A Jastrow factor for the transverse-field Ising model on a graph of five sites and five bonds

Each site has a spin ½ with Pauli matrices X, Y, Z, and a string is a product of these. Enclose the lowest eigenvalue E₀ of
  (a) H = 2Z₁Z₂ + 2Z₁Z₃ + 2Z₂Z₃ + 2Z₃Z₄ + 2Z₄Z₅ − 3X₁ − 3X₂ − 3X₃ − 3X₄ − 3X₅
  (b) H = 2Z₁Z₂ − Z₁Z₃ − Z₂Z₃ + 2Z₃Z₄ − 3Z₄Z₅ − 2X₁ − 2X₂ − 5X₃ − 2X₄ − 5X₅

Bounds are rounded outwards (lower ones down, upper ones up). Percentages come from the rounded numbers as printed.

(a) Call a bond broken if its ZZ term is positive, and let ψ be the product of a factor x for each broken bond. No off-diagonal element of H is positive, so the least value of Hψ/ψ is a lower bound (Barta). Flipping a spin multiplies ψ by x for each of its bonds that breaks, and by 1/x for each that heals. Divide the size of each ZZ coupling into shares for its first and second site. Then Hψ/ψ is a sum over sites of a field term, the coefficient of X times those factors, and a bond term, the shares of the broken bonds minus those of the others. Each site can be minimized separately. Take
bond | x | shares of its two sites
1–2 | 2/3 | 1, 1
1–3 | 4/5 | 5/4, 3/4
2–3 | 4/5 | 1, 1
3–4 | 3/4 | 3/4, 5/4
4–5 | 2/3 | 3/4, 5/4
Each line names a site's bonds, and gives its field term plus its bond term for every pattern, in binary order with 1 for broken (00, 01, 10, 11 for two bonds):
  site 1 (1–2, 1–3), x = (2/3, 4/5), shares (1, 5/4): −8/5 − 9/4, −5/2 + 1/4, −18/5 − 1/4, −45/8 + 9/4; least −77/20
  site 2 (1–2, 2–3), x = (2/3, 4/5), shares (1, 1): −8/5 − 2, −5/2, −18/5, −45/8 + 2; least −29/8
  site 3 (1–3, 2–3, 3–4), x = (4/5, 4/5, 3/4), shares (3/4, 1, 3/4): −36/25 − 5/2, −64/25 − 1, −9/4 − 1/2, −4 + 1, −9/4 − 1, −4 + 1/2, −225/64 + 1, −25/4 + 5/2; least −197/50
  site 4 (3–4, 4–5), x = (3/4, 2/3), shares (5/4, 3/4): −3/2 − 2, −27/8 − 1/2, −8/3 + 1/2, −6 + 2; least −4
  site 5 (4–5), x = (2/3), shares (5/4): −2 − 5/4, −9/2 + 5/4; least −13/4
So E₀ ≥ −77/20 − 29/8 − 197/50 − 4 − 13/4 = −18.665.

For an upper bound, start from the state with X₁ = X₂ = X₃ = X₄ = X₅ = 1. With c = cos θ and s = sin θ, U = exp(iθG/2) has U†PU = cP + i·sPG if P anticommutes with G. Apply U in turn for
  G = Z₄Y₅, c₁ = 24/25, s₁ = −7/25
  G = Y₃Z₄, c₂ = 24/25, s₂ = −7/25
  G = Y₂Z₃, c₃ = 24/25, s₃ = −7/25
  G = Z₁Y₂, c₄ = 24/25, s₄ = −7/25
Only products of the fixed strings have nonzero means in the starting state, so ⟨Z₁Z₂⟩ = c₃s₄ = −168/625, ⟨Z₁Z₃⟩ = 0, ⟨Z₂Z₃⟩ = s₃c₄ = −168/625, ⟨Z₃Z₄⟩ = s₂ = −7/25, ⟨Z₄Z₅⟩ = s₁ = −7/25, ⟨X₁⟩ = c₄ = 24/25, ⟨X₂⟩ = c₃c₄ = 576/625, ⟨X₃⟩ = c₂c₃ = 576/625, ⟨X₄⟩ = c₁c₂ = 576/625, ⟨X₅⟩ = c₁ = 24/25. This gives ⟨H⟩ = 2·(−168/625) + 2·(−168/625) + 2·(−7/25) + 2·(−7/25) − 3·(24/25) − 3·(576/625) − 3·(576/625) − 3·(576/625) − 3·(24/25) = −16.2496.

Hence −18.665 ≤ E₀ ≤ −16.2496, a gap of 15% of the trial energy's depth below the spectrum's mean (at 0). Numerically (uncertified) E₀ ≈ −16.4008, so the lower bound has 94% of the slack.

(b) Take
bond | x | shares of its two sites
1–2 | 2/3 | 1, 1
1–3 | 4/5 | 1/4, 3/4
2–3 | 4/5 | 1/4, 3/4
3–4 | 4/5 | 7/4, 1/4
4–5 | 2/3 | 1, 2
The site terms are
  sites 1 (1–2, 1–3) and 2 (1–2, 2–3), x = (2/3, 4/5), shares (1, 1/4): −16/15 − 5/4, −5/3 − 3/4, −12/5 + 3/4, −15/4 + 5/4; least −5/2
  site 3 (1–3, 2–3, 3–4), x = (4/5, 4/5, 4/5), shares (3/4, 3/4, 7/4): −64/25 − 13/4, −4 + 1/4, −4 − 7/4, −25/4 + 7/4, −4 − 7/4, −25/4 + 7/4, −25/4 − 1/4, −625/64 + 13/4; least −417/64
  site 4 (3–4, 4–5), x = (4/5, 2/3), shares (1/4, 1): −16/15 − 5/4, −12/5 + 3/4, −5/3 − 3/4, −15/4 + 5/4; least −5/2
  site 5 (4–5), x = (2/3), shares (2): −10/3 − 2, −15/2 + 2; least −11/2
So E₀ ≥ −5/2 − 5/2 − 417/64 − 5/2 − 11/2 = −1249/64 ≥ −19.5157.

For an upper bound, start from the state with X₁ = X₂ = X₃ = X₄ = X₅ = 1. Apply U in turn for
  G = Y₄Z₅, c₁ = 12/13, s₁ = 5/13
  G = Z₁Y₂, c₂ = 15/17, s₂ = −8/17
  G = Y₃Z₄, c₃ = 24/25, s₃ = −7/25
Then ⟨Z₁Z₂⟩ = s₂ = −8/17, ⟨Z₁Z₃⟩ = ⟨Z₂Z₃⟩ = 0, ⟨Z₃Z₄⟩ = s₃ = −7/25, ⟨Z₄Z₅⟩ = s₁ = 5/13, ⟨X₁⟩ = ⟨X₂⟩ = c₂ = 15/17, ⟨X₃⟩ = c₃ = 24/25, ⟨X₄⟩ = c₁c₃ = 288/325, ⟨X₅⟩ = c₁ = 12/13. This gives ⟨H⟩ = 2·(−8/17) + 2·(−7/25) − 3·(5/13) − 2·(15/17) − 2·(15/17) − 5·(24/25) − 2·(288/325) − 5·(12/13) ≤ −17.3721.

Hence −19.5157 ≤ E₀ ≤ −17.3721, a gap of 12% of the trial energy's depth below the spectrum's mean (at 0). Numerically E₀ ≈ −17.4501, so the lower bound has 96% of the slack.